Lower bounds from spin-reflection positivity for an acyclic C₁₂H₁₄ non-Kekulé diradical in the Pariser–Parr–Pople model

The molecule is C₁₂H₁₄, with the SMILES [CH2]C=CC(C=C[CH2])=CC=CC=C. Its 12 carbons, numbered in that order, have one π orbital each, and the 11 bonds are 1–2–…–7, 8–9–10–11–12 and 4–8. The Hamiltonian is H = −t Σ hᵢⱼ + U Σ nᵢ↑nᵢ↓ + Σ Vᵢⱼ(nᵢ − 1)(nⱼ − 1), where hᵢⱼ = Σσ (c†ᵢσ cⱼσ + h.c.) hops along a bond. Here t = 2.4 eV and U = 11.26 eV. The geometry is idealized as flat, with bonds of 1.4 Å and 120° angles; 1–2–3–4, 2–3–4–5, 8–4–5–6, 3–4–8–9, 4–5–6–7, 4–8–9–10, 8–9–10–11 and 9–10–11–12 are trans. The last sum has each pair of atoms once. At r Å apart, Vᵢⱼ is Ohno's form U/√(1 + (Ur/14.4)²) rounded to 0.01 eV, which at the shortest distances gives 7.59 eV at 1.40 Å, 5.25 eV at 2.425 Å and 4.68 eV at 2.80 Å.

E(M) is the lowest energy of this finite lattice model with 12 π electrons and Sᶻ = M, that is, with total spin at least M. We certify these energies and the spin gap.

Bounds are rounded outwards (lower ones down, upper ones up), unless marked ≈. Differences and percentages come from the printed numbers, and errors marked < are rounded up.

Atoms 1, 3, 5, 7, 8, 10 and 12 form one sublattice, against five in the other, and we start from half the difference, M = 1. Exchange particles and holes for the down spins, with a sign on one sublattice. A state becomes a 792×792 matrix W, indexed by the occupations a of seven up electrons and b of seven down holes. H acts as L(W) = TW + WT + D∘W, where T is the spinless hopping, ∘ multiplies entries, and D(a, b) = ½Σᵢⱼ Vᵢⱼ(aᵢ − bᵢ)(aⱼ − bⱼ) with Vᵢᵢ = 11.26 eV. Moving one electron from atom 1 to 2 costs D = 11.26 − 7.59 = 3.67 eV. The matrix V has no eigenvalue below 1.85 eV, so the cross term −a·Vb is minus a Gram matrix.

Replacing a Hermitian W by |W| can't raise that term and changes no other, so some lowest state has W₀ ⪰ 0 (Lieb). If W ≻ 0 and L(W) ⪰ eW, then E(1) tr(W₀W) = tr(W₀L(W)) ≥ e tr(W₀W). This matrix form of Barta's bound needs only 792×792 factorizations for 627,264 amplitudes. The Hückel levels are ±5.013, ±4.034, ±3.394, ±2.758, ±1.683 and 0 (twice) eV. W = 1 has L(W) = 2T, so the lowest seven give e ≈ 2×(−16.882) = −33.764 eV. The best determinant found gives −22.37835 eV and a converged Lanczos vector −23.74522 eV. Errors below are measured from the latter, as shares of the correlation energy between the two, 1.36687 eV.

The matrix exp(−βT) is a projected spin-density-wave state, and multiplying its entries by exp(−gD), a Jastrow factor, keeps it positive (β and g are in 1/eV). With tr W² = 1 and δ = 10⁻⁷ added to the diagonal, the largest e and the Rayleigh quotient bracket E(1) (a dash is below −100):

β | g = 0 | g = 0.02 | g = 0.05 | g = 0.07 | g = 0.1
0.3 | [−30.4, −21.0] | [−26.0, −20.7] | [−25.8, −20.0] | [−26.1, −19.5] | [−26.6, −18.5]
0.5 | [–, −22.3] | [−68, −22.5] | [−28.0, −22.6] | [−24.9, −22.4] | [−25.2, −22.0]
0.7 | [–, −22.2] | [–, −22.7] | [−43, −23.15] | [−27.4, −23.25] | [−25.1, −23.11]
1.5 | [–, −21.5] | [–, −22.2] | [−73, −23.04] | [−54, −23.35] | [−40, −23.53]
3 | [–, −21.2] | [–, −22.0] | [−93, −22.88] | [−70, −23.23] | [−59, −23.46]
10 | [–, −21.2] | [–, −22.0] | [–, −22.87] | [–, −23.22] | [–, −23.45]

The best lower bound here, at β = 0.5 and g = 0.07, errs by 84%, and the best upper bound, at β = 1.5 and g = 0.1, by 16%. The latter state's own lower bound is worse than that of W = 1. Lanczos vectors grown from W = 1 needn't be positive, so δ is tuned for their lower bounds.

steps | least eigenvalue of W | δ | E(1) ≥ | error | E(1) ≤ | error
4 | −0.04 | 0.1 | −28.59 | 354% | −18.656 | 372%
8 | −0.01 | 0.1 | −25.40 | 121% | −23.009 | 54%
12 | −0.009 | 0.1 | −27.96 | 308% | −23.674 | 5.2%
16 | −0.003 | 0.03 | −28.25 | 330% | −23.7411 | 0.30%
24 | −6×10⁻⁵ | 3×10⁻⁴ | −24.39 | 47% | −23.74518 | 0.0029%
32 | −7×10⁻⁶ | 10⁻⁴ | −23.89 | 11% | −23.74522 | <0.0008%

After 106 Lanczos steps, W's eigenvalues begin 0.908, 0.194, 0.173, 0.165 and 0.136, and 30 of the 792 are below 10⁻⁷. With δ = 10⁻⁹ it proves −23.74523 ≤ E(1) ≤ −23.74522 eV, in 5.7 s. Other sectors go the same way.

M | size of W | free electrons | E(M) ≥ | E(M) ≤ | E(M) − E(M − 1)
0 | 924 | −33.764 | −23.7453 | −23.7452 | –
1 | 792 | −33.764 | −23.7453 | −23.7452 | [−0.0001, 0.0001]
2 | 495 | −30.398 | −21.0785 | −21.0784 | [2.6667, 2.6669]
3 | 220 | −24.882 | −16.9828 | −16.9827 | [4.0956, 4.0958]
4 | 66 | −18.094 | −12.3060 | −12.3059 | [4.6767, 4.6769]
5 | 12 | −10.026 | −6.7836 | −6.7835 | [5.5223, 5.5225]
6 | 1 | 0.000 | 0.0000 | 0.0000 | [6.7835, 6.7836]

So E(1) belongs to a triplet, no state lies more than 0.0001 eV below it, and the lowest state of higher spin is 2.6667 to 2.6669 eV above it, against 3.366 eV for free electrons.